Two electrons in a triple well, in one dimension

Two electrons (ħ = m = 1) move in the continuum on the whole line, in the potential v(x) = −3/cosh²(x + 2.5) − 3/cosh²(x) − 3/cosh²(x − 2.5). They have the softened Coulomb repulsion w(r) = 1/√(r² + 0.25). E is the lowest singlet, and E′ the lowest triplet.

Bounds, including those on v, orbital energies and Onsager's cost, are rounded outwards (lower ones down, upper ones up). Gaps come from the printed numbers.

Cutting the line at ±7 with Neumann conditions can only lower E, and v ≥ −0.002 outside. With one or two electrons out there, their repulsion dropped and the rest bounded as below, the energy is at least −2.396 − 0.002 = −2.398 or −2 × 0.002 = −0.004. So a lower bound for |x| < 7 holds on the whole line, up to −2.398.

Inside the cuts, orbitals 1 to 5 have energies of at least −2.396, −2.175, −2.000, −1.002, −0.528. Dropping w gives E ≥ −2 × 2.396 = −4.792.

Onsager: w is positive definite, so the two electrons with countercharges 0.5, 0.6 and 0.5 at −2.5, 0 and 2.5 have energy ≥ 0, self-terms included. In place of their repulsion, v gains 0.5w(|x + 2.5|) + 0.6w(|x|) + 0.5w(|x − 2.5|), at a cost of ½(2 + 0.5² + 0.6² + 0.5²)w(0) + 0.6w(2.5) + 0.25w(5) ≤ 3.146. The new levels inside the cuts give E ≥ −2 × 1.198 − 3.146 = −5.542, worse than dropping w.

A preliminary trial state gives E ≤ −4.25. Bazley's inequality w ≥ P[P(w + c)⁻¹P]⁻¹P − c holds for any projection P and shift c > 0. If P keeps the orbital products with energy under the cutoff −4.25 + c, all others stay at or above −4.25, and a finite matrix gives the bound. For the orbitals (1,1) alone, ⟨w⟩ ≈ 0.898 would become 1/0.6996 − 0.7 ≈ 0.729 at c = 0.7. The cutoff −3.55 keeps six singlets and gives −4.259. The best trial state's main configurations in the first eight orbitals have these uncertified weights.
orbitals | energy | in that matrix's lowest state | in the best trial state
(1,1) | −2 × 2.396 = −4.792 | 0.5274 | 0.5185
(1,3) | −2.396 − 2.000 = −4.396 | 0.2388 | 0.2414
(2,2) | −2 × 2.175 = −4.350 | 0.2338 | 0.2391
(1,5) | −2.396 − 0.528 = −2.924 | left out | 0.0005
(2,4) | −2.175 − 1.002 = −3.177 | left out | 0.0004
all others | – | under 0.0005 | 0.0001

Rayleigh–Ritz with walls at ±7 gives upper bounds, and gaps are relative to w's effect, 0.535.
c | cutoff | Neumann states | lower | upper | gap | time
0.7 | −3.55 | 6 | −4.2586 | −4.2542 | 0.82% | 30 ms
2 | −2.25 | 15 | −4.25723 | −4.25633 | 0.17% | 30 ms
5 | 0.75 | 59 | −4.257022 | −4.256935 | 0.016% | 30 ms
10 | 5.75 | 144 | −4.256997 | −4.256978 | 0.0036% | 40 ms
Neumann cuts at ±3 give −4.837 inside but only −4.955 outside, and walls there give −3.725. Neumann cuts at ±5 give −4.258 inside and −2.477 outside, and walls there give −4.256. Altogether −4.256997 ≤ E ≤ −4.256978.

The same method encloses the other state.
state | bound without w (inside the cuts) | main orbitals and weight | lower | upper | minus E
lowest triplet | −4.571 | (1,2), 91% | −4.2405010 | −4.2404919 | [0.0164770, 0.0165051]

Other repulsions give:
w | E | E′ − E
0.1/√(r² + 0.25) | [−4.70567, −4.70566] | [0.17303, 0.17305]
0.25/√(r² + 0.25) | [−4.59576, −4.59575] | [0.11664, 0.11666]
0.5/√(r² + 0.25) | [−4.45362, −4.45361] | [0.05906, 0.05908]
1.5/√(r² + 0.25) | [−4.10717, −4.10716] | [0.00539, 0.00541]